An electron in a tetragonal nanocrystal with 12 facets

In nm, the crystal is cut out by x + y ≤ 5 and x + 2z ≤ 8, with their images under all sign changes and the exchange of x and y. Bound the lowest eigenvalue λ of the continuum −∇² with hard walls, and the confinement energy 38.1λ/m meV for an effective mass of m = 0.04 electron masses.

Bounds are rounded outwards (lower ones down, upper ones up). Gaps, percentages and energies in meV come from the printed bounds.

facet | copies | corners | area | distance from (0, 0, 0) | copies×area/distance
x + y = 5 | 4 | (5, 0, −3/2), (5/2, 5/2, −11/4), (0, 5, −3/2), (0, 5, 3/2), (5/2, 5/2, 11/4), (5, 0, 3/2) | 85√2/4 | 5√2/2 | 34
x + 2z = 8 | 8 | (5/2, −5/2, 11/4), (5, 0, 3/2), (5/2, 5/2, 11/4), (0, 0, 4) | 25√5/4 | 8√5/5 | 125/4

The volume is 425/3 + 400/3 = 275, and a ball of that volume has a lower level (Faber–Krahn), so λ ≥ 0.6064. A trial state that is constant on scaled copies of the surface gives λ ≤ π²Σ(area/distance)/(3×volume) ≈ π²×65.250/(3×275.00), at most 0.7806.

The section at height z or −z has the area S = 50 for 0 ≤ z ≤ 3/2, 14 + 48z − 16z² for 3/2 ≤ z ≤ 11/4 and 256 − 128z + 16z² for 11/4 ≤ z ≤ 4. By Faber–Krahn in the plane it costs at least V = (2.4048255…)²π/S, so the lowest level of −f″ + Vf is a lower bound. With each slab's least V, integrate −f″ + Vf = 0.557f downwards from f(4) = 0:

down to z | largest S | V ≥ | −f′/f
3.75 | 1.000 | 18.1 | 5.37
3.5 | 4.000 | 4.54 | 2.81
3.25 | 9.000 | 2.01 | 1.88
3 | 16.00 | 1.13 | 1.38
2.75 | 25.00 | 0.726 | 1.06
2.5 | 34.00 | 0.534 | 0.832
2.25 | 41.00 | 0.443 | 0.665
2 | 46.00 | 0.394 | 0.535
1.75 | 49.00 | 0.370 | 0.430
1.5 | 50.00 | 0.363 | 0.344
1.25 | 50.00 | 0.363 | 0.272
1 | 50.00 | 0.363 | 0.209
0.75 | 50.00 | 0.363 | 0.152
0.5 | 50.00 | 0.363 | 0.10
0.25 | 50.00 | 0.363 | 0.050
0 | 50.00 | 0.363 | 0.0012

With no node and f still growing at the middle, λ ≥ 0.557. Among states even under x → −x, y → −y and z → −z, Liu's Crouzeix–Raviart bound (8154 faces) puts the first two levels above 0.620 and 1.68. Given the second, Lehmann–Goerisch turns each Ritz upper bound into a lower one, here with polynomials on 58 tetrahedra:

degree | functions | lower | upper | gap/upper | time
2 | 80 | 0.647 | 0.660 | 2.0% | 20 ms
3 | 265 | 0.65158 | 0.65192 | 0.052% | 40 ms
4 | 624 | 0.651705 | 0.651775 | 0.011% | 90 ms
6 | 2096 | 0.651735 | 0.651748 | 0.0020% | 0.5 s

With 0.651735 ≤ λ ≤ 0.651748, the energy is 620.777 to 620.790 meV, of which Faber–Krahn proves 93% and the slices 85%. The lowest level that is odd under x → −x lies in [1.28954, 1.28968], by the same method, so it is 607.49 to 607.65 meV higher. The lowest level that is odd under z → −z lies in [1.38729, 1.38775], by the same method, so it is 700.60 to 701.06 meV higher.